One biased qubit and two modes with transverse and longitudinal coupling

With Pauli matrices X, Y, Z and untruncated oscillators a and b, in units of a's quantum,
H = 0.25X + Z + a†a + 2b†b + 0.5X(a + a†) + 0.6Z(b + b†).
Bound the ground energy E from below, by sums of squares and by constraints on the ground state's moments.

Bounds are rounded outwards (lower ones down, upper ones up). Gaps and percentages come from the printed numbers, unless stated otherwise.

H is real. A Ritz state with up to 6 quanta gives E ≤ −1.29065309, which is S ≈ 0.260 below the uncoupled level at −1.031. Dropping the squares A†A with A = 0.5X + a and 2A†A with A = 0.3Z + b leaves −0.43 + 0.25X + Z, so E ≥ −1.4608, a gap of 0.65 S.

Any other squares A†A may be dropped too, if what remains acts on the qubit alone. Letting A combine a, a†, b, b† and qubit operators of the same symmetry gives −1.3059, closing 91% of that gap. Further terms in A, the best pair first, with the runners-up in brackets:
iYa and iYa†: −1.2976, 96% closed (in their place, the pair with iYb would reach about −1.2976 and that with Xb −1.2991).
Zb and Zb†: −1.2938, 98% closed (in their place, the pair with Za would reach about −1.2949 and that with Xa −1.2954).
Xa and Xa†: −1.29109, 99.7% closed (in their place, the pair with Za would reach about −1.29313 and that with Xb −1.29364).

Pruned and rounded, such a certificate is H = R + Σ Qᵢⱼvᵢ†vⱼ, with Q positive semidefinite and given by its lower triangle:
v = (1, X, Z, b, b†, Xa, Xa†, iYa, Zb, Zb†),
Q = [0.761; 0.125, 0.037; 0.467, 0.109, 0.387; −0.3, −0.03, −0.126, 0.721; 0.147, 0.03, 0.105, −0.061, 0.032; 0.323, −0.041, 0.069, −0.029, 0.03, 0.849; 0.169, 0.041, 0.13, −0.037, 0.037, 0, 0.05; 0.061, 0, 0.008, −0.262, 0.012, 0, 0, 0.101; 0.46, 0.03, 0.04, −0.033, 0.052, 0.301, 0.072, −0.008, 1.21; 0.161, 0.03, 0.113, −0.052, 0.033, 0.06, 0.039, 0.007, 0.061, 0.037].
Expanding reproduces H's terms with oscillators, for example:
Xa: 0.323 + 0.169 + 0.008 = 0.5
Zb: 0.46 + 0.161 − 0.126 + 0.105 = 0.6
a†a: 0.849 + 0.05 + 0.101 = 1
b†b: 0.721 + 0.032 + 1.21 + 0.037 = 2
a: −0.041 + 0.041 = 0
b: −0.3 + 0.147 + 0.04 + 0.113 = 0
iYa: 0.061 + 0.069 − 0.13 = 0
Xb: −0.03 + 0.03 = 0
iYb: −0.03 + 0.03 = 0
b²: −0.061 + 0.061 = 0
What remains is R = −1.304, so E ≥ −1.304. This short version closes 92% of the first gap.

Allowing every A that is linear in the oscillators is the same as minimizing ⟨H⟩ over moments of degree 2 with all ⟨A†A⟩ ≥ 0, and gives −1.29086. An eigenstate also has ⟨[H, O]⟩ = 0, which that optimum violates. Of the most violated cases, these four gain most, with shares from unrounded bounds:
[H, Zb] = −0.6 − 0.5iYb − 2Zb − i(Yab + Ya†b) has the mean 0.0019. Imposed alone, it closes under 1% of what is left.
[H, iYa] = −0.5Z + 2Xa − iYa − 0.5Za − Za² − Za†a + 1.2(Xab + Xb†a) has the mean 0.0021. Imposed alone, it closes under 1% of what is left.
[H, Xb] = 0.6iY − 2Xb + 2iYb + 1.2i(Yb² + Yb†b) has the mean −0.0020. Imposed alone, it closes under 1% of what is left.
[H, iYb] = 0.6X + 2Xb − 2iYb − 0.5Zb − Zab − Za†b + 1.2(Xb² + Xb†b) has the mean 0.0018. Imposed alone, it closes under 1% of what is left.
A ground state has ⟨O†[H, O]⟩ ≥ 0 as well, since O cannot lower its energy. The cases that limit the fourth moments are
O = a²: ⟨Xa†²a + 2a†²a²⟩ ≤ 0.
O = ab: ⟨0.6Za†b†a + 0.5Xa†b†b + 3a†b†ab⟩ ≤ 0.
O = b²: ⟨1.2Zb†²b + 4b†²b²⟩ ≤ 0.

In the table O runs over the products whose commutator fits the degree, and ⟨Oᵢ†[H, Oⱼ]⟩ is a positive matrix.
constraints | moments | lower bound | gap/S | time
degree 2: squares | 32 | −1.29086 | 8.0e-4 | 8 ms
and [H, O] | 32 | −1.29081 | 6.0e-4 | 9 ms
and O†[H, O] | 32 | −1.29081 | 6.0e-4 | 10 ms
degree 4: squares alone | 145 | −1.29086 | 8.0e-4 | 50 ms
and O†[H, O] for O = a², ab, b² | 145 | −1.2906556 | 9.7e-6 | 40 ms
and [H, O] | 145 | −1.2906544 | 5.0e-6 | 50 ms
and O†[H, O] | 145 | −1.29065310 | 3.8e-8 | 80 ms
Squares of degree 4 alone gain nothing, as their quartic terms cannot cancel. The solver's residuals are bounded with the ground state's ‖aᵏψ‖ ≤ 0.5ᵏ and ‖bᵏψ‖ ≤ 0.3ᵏ, which follow from taking those powers for O. Maximizing ⟨H⟩ under the last row's constraints gives E ≤ −1.2906530 with no trial state.

With ⟨H⟩ held below the Ritz bound, the sixth row encloses these moments of the equal mixture of ground states:
moment | first row's optimum (uncertified) | proved
⟨X⟩ | −0.266 | [−0.2659, −0.2658]
⟨Z⟩ | −0.916 | [−0.9169, −0.9168]
⟨Xa⟩ | −0.183 | [−0.1821, −0.1820]
⟨Zb⟩ | −0.272 | [−0.2721, −0.2720]
⟨a²⟩ | 0.091 | [0.0910, 0.0911]
⟨a†a⟩ | 0.045 | [0.0445, 0.0446]
⟨b†b⟩ | 0.078 | [0.0783, 0.0784]